Inner projections for two charged anyons with statistics parameter 2/3 in a trap

Two anyons in a plane gain the phase exp(iπα), α = 2/3, on exchange, and their wavefunction vanishes at contact. They have H = ½(p₁² + p₂² + r₁² + r₂²) + V in oscillator units, with V = 3/r at distance r. E is the second level with relative angular momentum −2 + α and an unexcited centre of mass.

Bounds are rounded outwards (lower ones down, upper ones up). Gaps come from the printed numbers.

Write the state as f(r) times the free r^(4/3) exp(−r²/4). On f, H = 10/3 + K + V, and means ⟨…⟩ have the weight r^(11/3) exp(−r²/2). Here Krᵏ = k rᵏ − k(k + 8/3) rᵏ⁻², so Kr = −(11/3)/r + r and Kr² = −28/3 + 2r². Its levels are 0, 2, 4, 6, … ⟨Krᵏ⟩ = 0 and ⟨r⟩ = μ = √2 Γ(17/6)/Γ(7/3) ≈ 2.048363 give ⟨r⁻¹⟩ = (3/11)μ, ⟨r²⟩ = 14/3, ⟨r³⟩ = (17/3)μ, ⟨r⁴⟩ = 280/9 and ⟨r⁵⟩ = (391/9)μ.

Schwarz's inequality gives V ≥ |g⟩⟨g|/⟨g²/V⟩ for any g. Choosing g = (K − ε)f makes this weaker repulsion solvable: it lifts as many of K's levels above ε as the quadratic form G = ⟨fg⟩ + ⟨g²/V⟩ has negative directions. Try f = 1 − (3/14)r², with Kf = 2 − (3/7)r² and 1/V = r/3:
⟨f²⟩ = ⟨1 − (3/7)r² + (9/196)r⁴⟩ = 1 − 2 + 10/7 = 3/7
⟨rf²⟩ = ⟨r − (3/7)r³ + (9/196)r⁵⟩ = μ − (17/7)μ + (391/196)μ = (111/196)μ.
So G ≈ 0.38668(ε − 2)² − 0.42857(ε − 2), negative from 2.000 to 3.108. Hence E − 10/3 ≥ 3.108.

At ε = 3.364, one of two levels must be lifted:
f = 1 + 1.88r − 0.953r²
g ≈ −6.89333/r + 5.53067 − 4.44432r + 1.29989r² (used unrounded)
⟨fg⟩ ≈ ⟨−6.8933333/r − 7.4288 + 12.52268r − 12.326155r² + 6.6792339r³ − 1.2387971r⁴⟩ ≈ −4.16265
⟨g²/V⟩ ≈ ⟨15.839348/r − 25.416486 + 30.620211r − 22.360428r² + 11.37684r³ − 3.851424r⁴ + 0.56323974r⁵⟩ ≈ 4.16079.
G ≈ −0.00186 < 0, so E − 10/3 ≥ 3.364. Bazley's projection on 2, 3, 4, 8 and 16 of K's eigenfunctions gives 3.297, 3.367, 3.382, 3.3942 and 3.3972.

Building f from the first n of 1, r, r², …, with Rayleigh–Ritz in the same, encloses E − 10/3. Gaps are relative to V's shift of this level, about 1.40.
n | lower | upper | gap | time
3 | 3.364 | 3.429 | 4.6% | 10 ms
4 | 3.39804 | 3.39836 | 0.023% | 10 ms
6 | 3.398282381 | 3.398282401 | 1.4×10⁻⁶% | 20 ms
So 6.731615714 ≤ E ≤ 6.731615735.